Certified correlations of a spin-(1, ½) Heisenberg strip with two sites, three triangles and one square per cell

Each cell n ∈ ℤ has spins aₙ and bₙ of lengths 1 and ½ (ħ = 1), and

H = Σₙ [aₙ·bₙ + bₙ·aₙ₊₁ + aₙ·aₙ₊₁ + aₙ·bₙ₊₁ + bₙ·aₙ₊₂].

Bound the mean of O = aₙ·aₙ₊₁, averaged over n, in every ground state, and then other correlations.

Bounds, including those on probabilities, are rounded outwards (lower ones down, upper ones up), sometimes with a tiny safety margin. Widths and probabilities come from the printed bounds.

The spectrum of O runs from −2 to 1. A matrix-product state of bond dimension χ = 48 has energy at most U = −2.087 per cell. A ground state of H is a trial state for H + tΣₙO, so if that operator's energy is at least L(t), then t⟨O⟩ ≥ L(t) − U.

For t = 2, that operator is the sum of the translates of

K = −0.25 a₁·b₁ + 1.25 a₂·b₂ + 1.25 b₁·a₂ − 0.25 b₂·a₃ + 1.5 a₁·a₂ + 1.5 a₂·a₃ + a₁·b₂ + b₁·a₃.

The lowest sectors of K begin at −5.1273 for total spin 0, −5.088 for 1 and −4.929 for 2. The lowest is a root of 32λ³ + 316λ² + 935λ + 800. So ⟨O⟩ ≥ (−5.128 + 2.087)/2 ≥ −1.521.

For t = −0.5, take

K = a₂·b₂ + b₂·a₃ + 0.25 a₁·a₂ + 0.25 a₃·a₄ + a₁·b₂ + b₂·a₄.

The cluster also holds b₁ and b₃, which this operator leaves free but the sectors count. The lowest sectors of K begin at −2.000 for total spin ½, −2.000 for 3/2, −2 for 5/2, −2 for 7/2 and −2 for 9/2. So ⟨O⟩ ≤ (−2.001 + 2.087)/(−0.5) ≤ −0.172.

Averaged over translations, any state's density matrix on the consecutive sites b₁, a₂, b₂, a₃, b₃, a₄, b₄, a₅, b₅ (written b₁…b₅) has equal marginals on its first and last seven spins. Minimizing the energy over all such matrices, at round values of t picked with hindsight from the optimization below, gives:

t | L(t) | ⟨O⟩
−0.5 | −2.001 | ≤ −0.172
−0.2 | −2.0571 | ≤ −0.149
−0.1 | −2.1170 | ≤ 0.300
0.2 | −2.3306 | ≥ −1.218
0.5 | −2.626 | ≥ −1.078
1 | −3.230 | ≥ −1.143

With t optimized for each side, and shown rounded, the interval closes as follows. Each row rests on separate certificates, which are not printed. Widths are fractions of the operator's spectral range.

best cluster tried of each length, by L(0) | L(0) | best t (lower, upper) | ⟨O⟩ | width | time
a₁…a₃ | −2.721 | 4.48, −0.5482 | −1.436 to 0.473 | 64% | 0.06 s
a₁…b₃ | −2.544 | 2.04, −0.536 | −1.386 to 0.469 | 62% | 0.09 s
a₁…a₄ | −2.256 | 1.4744, −0.3427 | −1.261 to −0.235 | 34% | 0.2 s
a₁…b₄ | −2.25001 | 0.568, −0.331 | −1.137 to −0.251 | 30% | 0.5 s
b₁…b₅ | −2.183 | 0.45, −0.311 | −1.075 to −0.265 | 27% | 2 s

Without any U, b₁…b₅ allows −1.501 to 1; with U = −1.49999 (χ = 1), −1.501 to 1; with U = −1.809 (χ = 2), −1.376 to 0.383; with U = −1.951 (χ = 4), −1.278 to 0.099; with U = −2.04 (χ = 8), −1.167 to −0.118.

The same method bounds other means. The last two columns, from the density matrix that gives L(0) and from the trial state, are uncertified.

operator | spectral range | proved on b₁…b₅ | width | at L(0) | trial state
aₙ·bₙ | 1.5 | −0.669 to 0.131 | 53% | −0.339 | −0.323
bₙ·aₙ₊₁ | 1.5 | −0.669 to 0.131 | 53% | −0.339 | −0.322
aₙ·aₙ₊₁ | 3 | −1.075 to −0.265 | 27% | −0.674 | −0.702
aₙ·bₙ₊₁ | 1.5 | −0.784 to −0.054 | 49% | −0.414 | −0.370
bₙ·aₙ₊₂ | 1.5 | −0.784 to −0.054 | 49% | −0.414 | −0.370
bₙ·bₙ₊₁ | 1 | −0.109 to 0.25 | 36% | 0.210 | 0.206
aₙ·aₙ₊₂ | 3 | 0.106 to 1 | 30% | 0.832 | 0.690
bₙ·bₙ₊₂ | 1 | 0.054 to 0.25 | 20% | 0.223 | 0.184
aₙ·bₙ₊₂ | 1.5 | −0.511 to 0.363 | 58% | −0.197 | −0.108

These averages over n have consequences. The spins aₙ and bₙ add up to ½ with mean probability 24.6 to 78.0%. The spins bₙ and aₙ₊₁ add up to ½ with mean probability 24.6 to 78.0%. The spins aₙ and bₙ₊₁ add up to ½ with mean probability 36.9 to 85.6%. The spins bₙ and aₙ₊₂ add up to ½ with mean probability 36.9 to 85.6%. The signs of ⟨aₙ·bₙ⟩, ⟨bₙ·aₙ₊₁⟩, ⟨bₙ·bₙ₊₁⟩ and ⟨aₙ·bₙ₊₂⟩ stay open.